Two electrons and a fixed charge of −2 in a trap: a lower bound from the local energy, built term by term

Electrons 1 and 2 move around a fixed centre of charge −2. Their distances from it are a and b, and from each other u, and ∇ acts on the coordinates of both. A harmonic trap of frequency 0.3 pulls both towards the centre. E is the ground-state energy. In atomic units
  H = −∇²/2 + V, with V = 2/a + 2/b + 1/u + 9a²/200 + 9b²/200.
A large variational calculation gives E ≈ 2.91853 (computed). The task is to prove a lower bound without a basis set.

The configurations are |a − b| ≤ u ≤ a + b. The cosines of the triangle's angles at 1, 2 and the centre are c₁ = (a² + u² − b²)/(2au), c₂ = (b² + u² − a²)/(2bu) and c = (a² + b² − u²)/(2ab). The lowest state is unique and has no nodes, so it is a function of a, b and u that is symmetric in a and b. With Δ = ∇²,
  |∇a|² = 1, |∇b|² = 1, |∇u|² = 2, ∇a·∇b = 0, ∇a·∇u = c₁, ∇b·∇u = c₂, Δa = 2/a, Δb = 2/b, Δu = 4/u.

The local energy of φ = exp(−S) is
  W = Hφ/φ = V + ΔS/2 − |∇S|²/2.
For any state ψ of this form, integration by parts gives ⟨ψ|H − W|ψ⟩ = ∫|∇ψ − ψ∇φ/φ|²/2 ≥ 0, so E ≥ inf W (Barta's inequality). Here S must be finite inside the region. It may have cusps, but no kink across a surface, which would add a delta function to W. W is concave in the coefficients of S, so optimizing them is a convex problem with one constraint for each configuration, and only a few constraints are active. Adding a multiple of f to S changes W at the rate Δf/2 − ∇S·∇f. It can raise the best bound by at most its coefficient times the sum of these rates, weighted by the active constraints' Lagrange multipliers. Limits are for ε → 0⁺. Where W diverges, the constraint is that its leading coefficient is not negative, and the rates are those of that coefficient. The rates use the printed coefficients. Multipliers and optimized values are only computed. The multipliers add up to 1, apart from those where W diverges, and negligible ones are left out. “Proved” means that W ≥ the bound, with its denominators cleared, was verified rigorously for all configurations by Bernstein subdivision. Proved bounds are rounded down, and the gaps and their percentages come from the bounds and E as printed.

Start with S = α(a + b) + βu + γ(a² + b²), for which
  W = (α + 2)/a + (α + 2)/b + (2β + 1)/u + 6γ − β² + 9a²/200 + 9b²/200 − (α + 2γa)²/2 − (α + 2γb)²/2 − βc₁(α + 2γa) − βc₂(α + 2γb).
With γ = 0.15, β = −0.2 and α = −0.5, E ≥ 2.761 is proved, which leaves a gap of 0.16 to the computed E.
At the optimum, the active constraints are:
  (1) a = 3.1, b = 3.1, u = 5 (108° apart as seen from the centre): multiplier 1
  (2) a = 2/ε, b = 1/ε, u = 1/ε (both far away, in line on the same side of the centre): ε²W → 9/40 − 10γ², multiplier 0.67
Constraint (1) lies on a = b, where
  W = −β²(4b² − u²)/(4b²) + 2(α + 2)/b + (2β + 1)/u + 6γ + 9b²/100 − (α + 0.5βu/b + 2γb)².

Each new term comes from a scan of simple ones, with constants sized from the variational wave function. Every candidate in turn is added, with all the coefficients roughly optimized, and one is picked by how much of the gap it closes, with a penalty for a long Δf. The other candidates shown are sampled afterwards, favouring those that gain, but leaving out any that beat it or nearly tie. Pairs of the candidates shown are tried too, though some may be skipped. A pair is kept only if it looks clearly better than those tried that include the term picked and have no tiny coefficient. The search also tries dropping a term that it added earlier, or changing any constant in it. These tries are reported only when they are adopted.

Round 1. About 100 candidates are tried for a term δf, including these:
  f = ln(1 + a) + ln(1 + b), Δf = 2/(a(1 + a)) − 1/(1 + a)² + 2/(b(1 + b)) − 1/(1 + b)².
  f = ab/(10 + a + b + u), Δf = 2a/(b(10 + a + b + u)) + 2b/(a(10 + a + b + u)) − 2a(2 + c₂)/(10 + a + b + u)² − 4ab/(u(10 + a + b + u)²) − 2b(2 + c₁)/(10 + a + b + u)² + 4ab(2 + c₁ + c₂)/(10 + a + b + u)³.
  f = b²/(3 + a + u)² + a²/(3 + b + u)².
  f = (a − b)²/(5 + a + b)³, Δf = 4(a − b)/(a(5 + a + b)³) − 4(a − b)/(b(5 + a + b)³) + 4/(5 + a + b)³ − 6(a − b)²/(a(5 + a + b)⁴) − 6(a − b)²/(b(5 + a + b)⁴) + 24(a − b)²/(5 + a + b)⁵.
  f = ln(3 + a + b − u), Δf = 2/(a(3 + a + b − u)) + 2/(b(3 + a + b − u)) − 4/(u(3 + a + b − u)) − 2(2 − c₁ − c₂)/(3 + a + b − u)².
  f = ln(100 + u²), Δf = 12/(100 + u²) − 8u²/(100 + u²)².
  f = ab/(5 + a + b + u), Δf = 2a/(b(5 + a + b + u)) + 2b/(a(5 + a + b + u)) − 2a(2 + c₂)/(5 + a + b + u)² − 4ab/(u(5 + a + b + u)²) − 2b(2 + c₁)/(5 + a + b + u)² + 4ab(2 + c₁ + c₂)/(5 + a + b + u)³.
The rates are left out, because not all their weighted sums are reliable.
With all the coefficients optimized again:
  f | best δ | bound
  ln(1 + a) + ln(1 + b) | −1.9 | 2.875
  ab/(10 + a + b + u) | −2.7 | 2.817
  b²/(3 + a + u)² + a²/(3 + b + u)² | 1.7 | 2.802
  (a − b)²/(5 + a + b)³ | 48 | 2.834
  ln(3 + a + b − u) | −0.15 | 2.772
  ln(100 + u²) | 2.3 | 2.790
  ab/(5 + a + b + u) | −2.1 | 2.823
Keep ln(1 + a) + ln(1 + b), so that S = α(a + b) + βu + γ(a² + b²) + δ(ln(1 + a) + ln(1 + b)).
With δ = −1.93, γ = 0.149, β = −0.15 and α = −0.045, E ≥ 2.873 is proved, which leaves a gap of 0.046.
At the optimum, the active constraints are:
  (1) a = 2.84, b = 2.78, u = 5.62 (in line on opposite sides of the centre): multiplier 0.782
  (2) a = 5.13, b = 5.13, u = 4.67 (54° apart as seen from the centre): multiplier 0.21
  (3) a = 4.25, b = 0.25, u = 4.5 (in line on opposite sides of the centre): multiplier 0.008
Constraint (1) lies on a = 0.5u + 0.5ℓ, b = 0.5u − 0.5ℓ for some ℓ, where
  W = (2β + 1)/u + 9(u + ℓ)²/800 + 9(u − ℓ)²/800 + 6γ + 2δ/((1 + 0.5u + 0.5ℓ)(u + ℓ)) − δ/(2(1 + 0.5u + 0.5ℓ)²) + 4δ/((2 + u − ℓ)(u − ℓ)) − 2δ/(2 + u − ℓ)² + 2(α + 2)/(u + ℓ) + 2(α + 2)/(u − ℓ) − (α + β + γ(u + ℓ) + δ/(1 + 0.5u + 0.5ℓ))²/2 − (α + β + γ(u − ℓ) + 2δ/(2 + u − ℓ))²/2.

Round 2. About 100 candidates are tried for a term ηf, including these:
  f = ln(5 + a − b + u) + ln(5 − a + b + u), Δf = 2/(a(5 + a − b + u)) − 2/(b(5 + a − b + u)) + 4/(u(5 + a − b + u)) − 2(2 + c₁ − c₂)/(5 + a − b + u)² − 2/(a(5 − a + b + u)) + 2/(b(5 − a + b + u)) + 4/(u(5 − a + b + u)) − 2(2 − c₁ + c₂)/(5 − a + b + u)².
  f = (a − b)²/(20 + a + b)³, Δf = 4(a − b)/(a(20 + a + b)³) − 4(a − b)/(b(20 + a + b)³) + 4/(20 + a + b)³ − 6(a − b)²/(a(20 + a + b)⁴) − 6(a − b)²/(b(20 + a + b)⁴) + 24(a − b)²/(20 + a + b)⁵.
  f = ln(100 + a² + b²), Δf = 12/(100 + a² + b²) − 4a²/(100 + a² + b²)² − 4b²/(100 + a² + b²)².
  f = u²/(20 + a + b), Δf = 12/(20 + a + b) − 2u²/(a(20 + a + b)²) − 2u²/(b(20 + a + b)²) − 4u(c₁ + c₂)/(20 + a + b)² + 4u²/(20 + a + b)³.
  f = ln(100 + u²).
  f = ln(2 + a − b + u) + ln(2 − a + b + u), Δf = 2/(a(2 + a − b + u)) − 2/(b(2 + a − b + u)) + 4/(u(2 + a − b + u)) − 2(2 + c₁ − c₂)/(2 + a − b + u)² − 2/(a(2 − a + b + u)) + 2/(b(2 − a + b + u)) + 4/(u(2 − a + b + u)) − 2(2 − c₁ + c₂)/(2 − a + b + u)².
  f = (b − u)³/(1 + a)² + (a − u)³/(1 + b)².
With all the coefficients optimized again:
  f | rates at (1), (2), (3) | weighted sum | best η | bound
  ln(5 + a − b + u) + ln(5 − a + b + u) | −0.020, −0.11, 0.94 | −0.031 | −1.2 | 2.902
  (a − b)²/(20 + a + b)³ | 0.00012, 0.000072, −0.0039 | 0.000078 | 83 | 2.879
  ln(100 + a² + b²) | 0.036, −0.11, 0.0046 | 0.0051 | 2.0 | 2.880
  u²/(20 + a + b) | 0.063, −0.0021, 0.40 | 0.052 | 0.14 | 2.877
  ln(100 + u²) | 0.015, −0.015, 0.12 | 0.0095 | 2.0 | 2.889
  ln(2 + a − b + u) + ln(2 − a + b + u) | −0.047, −0.19, 2.2 | −0.059 | −0.33 | 2.891
  (b − u)³/(1 + a)² + (a − u)³/(1 + b)² | 0.72, 0.14, 7.4 | 0.65 | 0.0067 | 2.878
Keep ln(5 + a − b + u) + ln(5 − a + b + u), so that S = α(a + b) + βu + γ(a² + b²) + δ(ln(1 + a) + ln(1 + b)) + η(ln(5 + a − b + u) + ln(5 − a + b + u)).
With η = −1.2, δ = −1.56, γ = 0.1487, β = 0.038 and α = −0.102, E ≥ 2.902 is proved, which leaves a gap of 0.017.
At the optimum, the active constraints are:
  (1) a = 4.275, b = 2.015, u = 6.29 (in line on opposite sides of the centre): multiplier 0.62
  (2) a = 4.01, b = 4.01, u = 2.54 (37° apart as seen from the centre): multiplier 0.18
  (3) a = 3.19, b = 3.15, u = 6.34 (in line on opposite sides of the centre): multiplier 0.16
  (4) a = 3.35, b = 2.95, u = 6.3 (in line on opposite sides of the centre): multiplier 0.04

Round 3. About 100 candidates are tried for a term ζf, including these:
  f = (a − b)²/(5 + u), Δf = 4(a − b)/(a(5 + u)) − 4(a − b)/(b(5 + u)) + 4/(5 + u) − 4(a − b)²/(u(5 + u)²) + 4(a − b)(c₂ − c₁)/(5 + u)² + 4(a − b)²/(5 + u)³.
  f = ln(2 + a − b + u) + ln(2 − a + b + u).
  f = 1/(30 + a + b + u), Δf = −2/(a(30 + a + b + u)²) − 2/(b(30 + a + b + u)²) − 4/(u(30 + a + b + u)²) + 4(2 + c₁ + c₂)/(30 + a + b + u)³.
  f = ln(10 + a + b + u), Δf = 2/(a(10 + a + b + u)) + 2/(b(10 + a + b + u)) + 4/(u(10 + a + b + u)) − 2(2 + c₁ + c₂)/(10 + a + b + u)².
With all the coefficients optimized again:
  f | rates at (1), (2), (3), (4) | weighted sum | best ζ | bound
  (a − b)²/(5 + u) | −0.31, 0.27, 0.18, 0.16 | −0.11 | −0.026 | 2.9038
  ln(2 + a − b + u) + ln(2 − a + b + u) | −0.028, 0.18, −0.12, −0.12 | −0.0090 | −0.031 | 2.9025
  1/(30 + a + b + u) | 0.000062, 0.000096, 0.00023, 0.00020 | 0.00010 | 73 | 2.9089
  ln(10 + a + b + u) | −0.0045, −0.0076, −0.018, −0.016 | −0.0077 | −0.98 | 2.9091
Keep ln(10 + a + b + u), so that S = α(a + b) + βu + γ(a² + b²) + δ(ln(1 + a) + ln(1 + b)) + η(ln(5 + a − b + u) + ln(5 − a + b + u)) + ζ ln(10 + a + b + u).
With ζ = −1, η = −1.15, δ = −1.55, γ = 0.149, β = 0.071 and α = −0.065, E ≥ 2.9086 is proved, which leaves a gap of 0.0099.
At the optimum, the active constraints are:
  (1) a = 3.165, b = 1.865, u = 5.03 (in line on opposite sides of the centre): multiplier 0.46
  (2) a = 4, b = 4, u = 8 (in line on opposite sides of the centre): multiplier 0.35
  (3) a = 3.76, b = 3.76, u = 2.45 (38° apart as seen from the centre): multiplier 0.17
  (4) a = 8, b = 4, u = 4 (in line on the same side of the centre): multiplier 0.02
Constraint (2) lies on a = 0.5u, b = 0.5u, where
  W = (4α + 2β + 9)/u + 6γ + 9u²/400 + 4δ/(u(1 + 0.5u)) − δ/(1 + 0.5u)² + 6ζ/(u(10 + 2u)) − 4ζ/(10 + 2u)² + 4η/(u(5 + u)) − 4η/(5 + u)² − (α + β + γu + δ/(1 + 0.5u) + 2ζ/(10 + 2u) + 2η/(5 + u))².

Round 4. About 80 candidates are tried for a term κf, including these:
  f = u²/(10 + a + b + u), Δf = 12/(10 + a + b + u) − 2u²/(a(10 + a + b + u)²) − 2u²/(b(10 + a + b + u)²) − 4u(3 + c₁ + c₂)/(10 + a + b + u)² + 4u²(2 + c₁ + c₂)/(10 + a + b + u)³.
  f = (a − b)²/(20 + a + b)², Δf = 4(a − b)/(a(20 + a + b)²) − 4(a − b)/(b(20 + a + b)²) + 4/(20 + a + b)² − 4(a − b)²/(a(20 + a + b)³) − 4(a − b)²/(b(20 + a + b)³) + 12(a − b)²/(20 + a + b)⁴.
  f = abu/(5 + a + b + u)².
  f = ln(100 + a² + u²) + ln(100 + b² + u²), Δf = 18/(100 + a² + u²) − 4a²/(100 + a² + u²)² − 8u²/(100 + a² + u²)² − 8auc₁/(100 + a² + u²)² + 18/(100 + b² + u²) − 4b²/(100 + b² + u²)² − 8u²/(100 + b² + u²)² − 8buc₂/(100 + b² + u²)².
  f = u²/(2 + a + b), Δf = 12/(2 + a + b) − 2u²/(a(2 + a + b)²) − 2u²/(b(2 + a + b)²) − 4u(c₁ + c₂)/(2 + a + b)² + 4u²/(2 + a + b)³.
  f = (a − u)²/(30 + a + u)² + (b − u)²/(30 + b + u)².
  f = (a − b)²/(2 + u), Δf = 4(a − b)/(a(2 + u)) − 4(a − b)/(b(2 + u)) + 4/(2 + u) − 4(a − b)²/(u(2 + u)²) + 4(a − b)(c₂ − c₁)/(2 + u)² + 4(a − b)²/(2 + u)³.
With all the coefficients optimized again:
  f | rates at (1), (2), (3), (4) | weighted sum | best κ | bound
  u²/(10 + a + b + u) | 0.17, −0.45, 0.30, −0.037 | −0.029 | −0.16 | 2.9111
  (a − b)²/(20 + a + b)² | −0.00045, 0.0026, 0.0026, −0.0046 | 0.0011 | 0.97 | 2.9097
  abu/(5 + a + b + u)² | 0.044, −0.051, 0.012, −0.092 | 0.0026 | 0.19 | 2.9094
  ln(100 + a² + u²) + ln(100 + b² + u²) | 0.125, −0.208, 0.0784, −0.233 | −0.0066 | −0.11 | 2.9095
  u²/(2 + a + b) | 0.22, −1.1, 0.72, 0.050 | −0.16 | −0.033 | 2.9112
  (a − u)²/(30 + a + u)² + (b − u)²/(30 + b + u)² | −0.00030, −0.0037, −0.0013, −0.00054 | −0.0017 | −1.6 | 2.9106
  (a − b)²/(2 + u) | −0.031, 0.2, 0.45, −1.3 | 0.11 | 0.042 | 2.9110
Keep u²/(2 + a + b), so that S = α(a + b) + βu + γ(a² + b²) + δ(ln(1 + a) + ln(1 + b)) + η(ln(5 + a − b + u) + ln(5 − a + b + u)) + ζ ln(10 + a + b + u) + κu²/(2 + a + b).
With κ = −0.03, ζ = −0.9, η = −1.38, δ = −1.5, γ = 0.1482, β = 0.144 and α = −0.085, E ≥ 2.911 is proved, which leaves a gap of 0.0075.

So far, S = −0.085(a + b) + 0.144u + 0.1482(a² + b²) − 1.5(ln(1 + a) + ln(1 + b)) − 1.38(ln(5 + a − b + u) + ln(5 − a + b + u)) − 0.9 ln(10 + a + b + u) − 0.03u²/(2 + a + b)
gives E ≥ 2.911. The gap is 4.8% of the first one. Optimized, all the terms give 2.9112, and leaving out one that was added earlier would give:
  without ln(1 + a) + ln(1 + b): 2.862
  without ln(5 + a − b + u) + ln(5 − a + b + u): 2.880
  without ln(10 + a + b + u): 2.9057

The search went further. Those steps are left out, as each gained little or was not proved, but they did lead to a better bound. The best one proved is E ≥ 2.9117, which leaves a gap of 0.0068, and comes from
  S = −0.086(a + b) + 0.156u + 0.1468(a² + b²) − 1.46(ln(1 + a) + ln(1 + b)) − 1.53(ln(5 + a − b + u) + ln(5 − a + b + u)) − 0.44 ln(10 + a + b + u) − 0.034u²/(2 + a + b) + 3/(5 + a + b).